Moment hierarchy for the transverse-field Ising ferromagnet on a bond-depleted checkerboard lattice, J = (−1, −0.4, −0.5, −0.6), h = 1.2

Spins 1/2 with Pauli matrices X, Y, Z sit on an infinite checkerboard lattice with 1/3 of its bonds removed. Its 2D cell has eight sites (A1 to A4, B1 to B4), and B4(−1,0) is B4 shifted by (−1,0) cells. Each cell's 16 bonds form four symmetry classes:
class 1, J₁ = −1: A1–B4(−1,0), A2–B2(0,1), A3–B3(1,0), A4–B1(0,−1) (making dimers)
class 2, J₂ = −0.4: A1–A2, A1–A4, A2–A3, A3–A4 (making squares)
class 3, J₃ = −0.5: A1–B3, A2–B1, A3–B4, A4–B2 (making dimers)
class 4, J₄ = −0.6: A1–B1, A2–B4, A3–B2, A4–B3 (making dimers)
H = Σ J ZᵢZⱼ − h Σ Xᵢ counts each bond once, with h = 1.2. Bound the ground-state energy per site, e.

Bounds and proved ranges are rounded outwards (lower ends down, upper ends up). Gaps and percentages come from the printed numbers.

Let z₁, z₂, z₃, z₄ be the means of ⟨ZZ⟩ over each class and x(A), x(B) those of ⟨X⟩ over each letter's sites. Then e = −0.5 z₁ − 0.2 z₂ − 0.25 z₃ − 0.3 z₄ − 0.6 x(A) − 0.6 x(B). Squares give a first bound. Products are symmetrized, so that anticommuting strings cancel, and a string outside H is bounded by ±1.
Call A1 site 0 and B4(−1,0), A2, A4, B3, B1 sites 1 to 5, with T₁ = Z₀Z₁, T₂ = Z₀Z₂+Z₀Z₃, T₃ = Z₀Z₄, T₄ = Z₀Z₅ and T₅ = X₀. For V = −1.49 + 0.44 T₁ + 0.23 T₂ + 0.08 T₃ + 0.15 T₄ + T₅,
  0 ≤ V² = 2.2201 − 1.3112 T₁ − 0.6854 T₂ − 0.2384 T₃ − 0.447 T₄ − 2.98 T₅ + 0.1936 T₁² + 0.2024 T₁T₂ + 0.0704 T₁T₃ + 0.132 T₁T₄ + 0.88 T₁T₅ + 0.0529 T₂² + 0.0368 T₂T₃ + 0.069 T₂T₄ + 0.46 T₂T₅ + 0.0064 T₃² + 0.024 T₃T₄ + 0.16 T₃T₅ + 0.0225 T₄² + 0.3 T₄T₅ + T₅².
On average T₁ = z₁, T₂ = 2z₂, T₃ = z₃, T₄ = z₄, T₅ = x(A), T₁² = 1, T₁T₂ ≤ 2, T₁T₃ ≤ 1, T₁T₄ ≤ 1, T₁T₅ = 0, T₂² ≤ 4, T₂T₃ ≤ 1 + z₄, T₂T₄ ≤ 1 + z₃, T₂T₅ = 0, T₃² = 1, T₃T₄ ≤ 1, T₃T₅ = 0, T₄² = 1, T₄T₅ = 0 and T₅² = 1, so −1.3112 z₁ − 1.3708 z₂ − 0.1694 z₃ − 0.4102 z₄ − 2.98 x(A) ≥ −4.3912.
Call B1 site 0 and A4(0,1), A2, A1 sites 1 to 3, with T₁ = Z₀Z₁, T₂ = Z₀Z₂, T₃ = Z₀Z₃ and T₄ = X₀. For V = −1.49 + 0.43 T₁ + 0.37 T₂ + 0.37 T₃ + T₄,
  0 ≤ V² = 2.2201 − 1.2814 T₁ − 1.1026 T₂ − 1.1026 T₃ − 2.98 T₄ + 0.1849 T₁² + 0.3182 T₁T₂ + 0.3182 T₁T₃ + 0.86 T₁T₄ + 0.1369 T₂² + 0.2738 T₂T₃ + 0.74 T₂T₄ + 0.1369 T₃² + 0.74 T₃T₄ + T₄².
On average T₁ = z₁, T₂ = z₃, T₃ = z₄, T₄ = x(B), T₁² = 1, T₁T₂ ≤ 1, T₁T₃ ≤ 1, T₁T₄ = 0, T₂² = 1, T₂T₃ = z₂, T₂T₄ = 0, T₃² = 1, T₃T₄ = 0 and T₄² = 1, so −1.2814 z₁ + 0.2738 z₂ − 1.1026 z₃ − 1.1026 z₄ − 2.98 x(B) ≥ −4.3152.
Multiplying by 0.1855 and 0.1982 and adding gives e ≥ −1.66985 + R, with the remainder R = −0.0028 z₁ + 0.00002 z₂ − 0.00005 z₃ − 0.00538 z₄ − 0.04721 x(A) − 0.00937 x(B) (rounded away from zero). Since z₁ ≤ 1, z₂ ≥ −1, z₃ ≤ 1, z₄ ≤ 1, x(A) ≤ 1 and x(B) ≤ 1, R ≥ −0.06483. So e ≥ −1.7347.

Any state bounds e from above. These repeat a unit along the given cell vectors, perhaps with commuting or disjoint gates on top, so that interval arithmetic can evaluate them on the infinite lattice.
optimized unit | repeated by | e ≤
eight unentangled spins | (1,0) (0,1) | −1.5429
eight spins with 16 commuting gates exp(−iθSᶻSᶻ), one a bond, in local axes | (1,0) (0,1) | −1.5497
one 16-site cluster | (1,1) (1,−1) | −1.5491
one 16-site and one 8-site cluster joined by six 4-site gates | (1,1) (1,−2) | −1.5501

The matrix ⟨P†Q⟩ over any list of operators is positive semidefinite in every state. A ground state averaged over symmetries keeps its energy, so entries can be equated under translations and 4 point operations, and many vanish or coincide by spin symmetries and time reversal. Optimizing over the remaining entries, or moments, is a semidefinite program, whose dual certificate is verified in interval arithmetic. Lists are centred on A1 and B1, with 1 included, and reach is the sum of an operator's sites' distances from the centre, in bonds. For example, with A1, B4(−1,0), A2, B3 as sites 0 to 3, the matrix's real part includes
P \ Q | Z₀ | Z₁ | Z₂ | Z₃ | iY₀
Z₀ | 1 | z₁ | z₂ | z₃ | x(A)
Z₁ | z₁ | 1 | ⟨Z₁Z₂⟩ | ⟨Z₁Z₃⟩ | 0
Z₂ | z₂ | ⟨Z₁Z₂⟩ | 1 | ⟨Z₂Z₃⟩ | 0
Z₃ | z₃ | ⟨Z₁Z₃⟩ | ⟨Z₂Z₃⟩ | 1 | 0
iY₀ | x(A) | 0 | 0 | 0 | 1

rung | operators added (how many at each centre) | moments | e ≥ | relative gap to −1.5501 | seconds
1 | X, Y, Z to reach 1 (18+12); H's own bond strings to reach 1 (5+3) | 67 | −1.6045 | 3.5% | <0.1
2 | X, Y, Z to reach 2 (42+39); H's own bond strings to reach 5 (35+34) | 571 | −1.5806 | 2.0% | 0.1
3 | other Pauli strings on bonds to reach 2 (56+32) | 1343 | −1.5602 | 0.65% | 0.7
4 | X, Y, Z to reach 4 (135+123); other Pauli strings on bonds to reach 3 (136+112) | 4482 | −1.5541 | 0.26% | 17

Starting from rung 3's −1.5602, each group of operators is either dropped or extended by one shell, and the extensions' gains were used to choose rung 4:
operators | e ≥ if dropped | next reach (how many) | moments | e ≥ if extended
X, Y, Z | −1.5729 | 3 (78+75) | 1956 | −1.5574
H's own bond strings | −1.5610 | 6 (41+39) | 1465 | −1.5599
other Pauli strings on bonds | −1.5806 | 3 (136+112) | 2893 | −1.5559
Dropping other Pauli strings on bonds costs most, 0.0204 or 202% of that rung's gap. Of the extensions that were run, that of other Pauli strings on bonds gains most, 0.0043 or 43% of that rung's gap.

Rung 4 raises the −1.7347 worked out above to −1.5541, with a separate certificate that isn't printed. So −1.5541 ≤ e ≤ −1.5501, which is 0.0072 to 0.0112 below the unentangled state's −1.5429. Quantum Monte Carlo on 800 sites at temperature 1/10 gives an uncertified −1.5505 ± 0.0004. Minimizing and maximizing a mean under rung 3 and e ≤ −1.5501 bounds it too.
symmetry-averaged mean | rung 4, uncertified | best trial state | proved range
z₁ | 0.746 | 0.752 | 0.632 to 0.824
z₂ | 0.771 | 0.783 | 0.622 to 0.864
z₃ | 0.729 | 0.738 | not run
z₄ | 0.731 | 0.740 | not run
x(A) | 0.475 | 0.461 | not run
x(B) | 0.568 | 0.558 | 0.457 to 0.691
ZZ on A1–A3 (2 steps) | 0.763 | not run | 0.573 to 0.869
ZZ on A1–A3(−1,0) (2 steps) | 0.769 | not run | 0.607 to 0.869
ZZ on A1–B2(−1,0) (3 steps) | 0.713 | not run | 0.537 to 0.819
ZZ on A1–B2(−1,1) (3 steps) | 0.713 | not run | not run
ZZ on A1–B4(−1,−1) (4 steps) | 0.710 | not run | not run

At other values of h, rung 3 and a state with commuting gates, its repeating unit and angles chosen afresh for each row, give these bounds, beside some of the rung's uncertified means:
h | e ≥ | e ≤ | relative gap | x(A) | x(B) | ZZ on A1–A3
0.45 | −1.2919 | −1.2916 | 0.023% | 0.16 | 0.21 | 0.97
0.7 | −1.3524 | −1.3510 | 0.10% | 0.26 | 0.33 | 0.93
0.95 | −1.4414 | −1.4368 | 0.32% | 0.37 | 0.46 | 0.86
1.45 | −1.7096 | −1.6907 | 1.1% | 0.62 | 0.70 | 0.60
1.7 | −1.8892 | −1.8615 | 1.5% | 0.75 | 0.80 | 0.42
2.2 | −2.3191 | −2.3001 | 0.83% | 0.91 | 0.93 | 0.14